Energy bounds for the spin-3/2 XX–Heisenberg chain with bonds from the substitution A → AB, B → AAAB

An infinite chain has spins Sₙ of length 3/2 (ħ = 1). A bond of type A adds 0.25 (SˣₙSˣₙ₊₁ + SʸₙSʸₙ₊₁) to H, and one of type B adds Sₙ·Sₙ₊₁. The letters are those of the infinite word that A → AB, B → AAAB generates. Bound the ground-state energy per site, e.

Bounds are rounded outwards (lower ones down, upper ones up). Gaps come from the printed bounds.

The word begins ABAAABABABABAAABABAAABAB. The letter counts transform by [[1, 3], [1, 1]], with leading eigenvalue 1 + √3, so A and B have frequencies (3 − √3)/2 and (−1 + √3)/2. Counting longer words in the substituted ones gives theirs likewise. Share each term equally among the windows of three spins that hold it. H is the sum of the windows' operators, so e is at least the mean of their lowest levels.

bonds | frequency | operator | lowest level
AA | 2 − √3 | 0.125 (Sˣ₁Sˣ₂ + Sʸ₁Sʸ₂) + 0.125 (Sˣ₂Sˣ₃ + Sʸ₂Sʸ₃) | −0.6361
AB | (−1 + √3)/2 | 0.125 (Sˣ₁Sˣ₂ + Sʸ₁Sʸ₂) + 0.5 S₂·S₃ | −1.9895
BA | (−1 + √3)/2 | 0.5 S₁·S₂ + 0.125 (Sˣ₂Sˣ₃ + Sʸ₂Sʸ₃) | −1.9895

So e ≥ −1.6269.

On four spins equal shares give −1.6220. Shares may depend on the word, if they still add up along the chain. These optimized and rounded ones do better:

bonds | frequency | operator | lowest level
AAA | (2 − √3)/2 | 0.05 (Sˣ₁Sˣ₂ + Sʸ₁Sʸ₂) + 0.15 (Sˣ₂Sˣ₃ + Sʸ₂Sʸ₃) + 0.05 (Sˣ₃Sˣ₄ + Sʸ₃Sʸ₄) | −0.6267
AAB | (2 − √3)/2 | 0.05 (Sˣ₁Sˣ₂ + Sʸ₁Sʸ₂) + 0.2 (Sˣ₂Sˣ₃ + Sʸ₂Sʸ₃) + 0.5 S₃·S₄ | −2.2418
ABA | (−1 + √3)/2 | 0 | 0
BAA | (2 − √3)/2 | 0.5 S₁·S₂ + 0.2 (Sˣ₂Sˣ₃ + Sʸ₂Sʸ₃) + 0.05 (Sˣ₃Sˣ₄ + Sʸ₃Sʸ₄) | −2.2418
BAB | (−3 + 2√3)/2 | 0.5 S₁·S₂ + 0.25 (Sˣ₂Sˣ₃ + Sʸ₂Sʸ₃) + 0.5 S₃·S₄ | −3.9272

So e ≥ −1.5960.

From above, cut the chain into blocks in symmetrized ground states, so that cut bonds average to zero. For example, open blocks have ground energies −0.701 for A, −3.750 for B, −1.888 for AAA, −4.642 for AAB, −4.389 for ABA and −7.595 for BAB. Optimized cuts give e ≤ −1.466 for blocks of up to 2 spins, −1.502 for 4, −1.522 for 6 and −1.529 for 8. With up to six, the main blocks are BAAAB (80% of the spins) and BAB (20%). After 7 substitutions A and B become blocks of 896 and 1552 spins that tile the chain with the frequencies of A and B. On them, matrix-product states of bond dimension 16 have energies of at most −1385.57 and −2401.94, so the mean energy over the mean length gives e ≤ −1.547.

In the optimized lower bounds below, each window may pass to the next any operator on their common spins, which can beat the shares printed above. A gap is the distance to −1.547, as a fraction of |e| ≈ 1.547.

spins | words | equal shares | gap | optimized | gap | time
3 | 3 | −1.6269 | 5.2% | −1.608 | 3.9% | 0.4 s
4 | 5 | −1.6220 | 4.8% | −1.589 | 2.7% | 3 s

Hence −1.589 ≤ e ≤ −1.547. The lower bound comes from the optimized windows of four spins in this table, by a separate certificate that is not printed.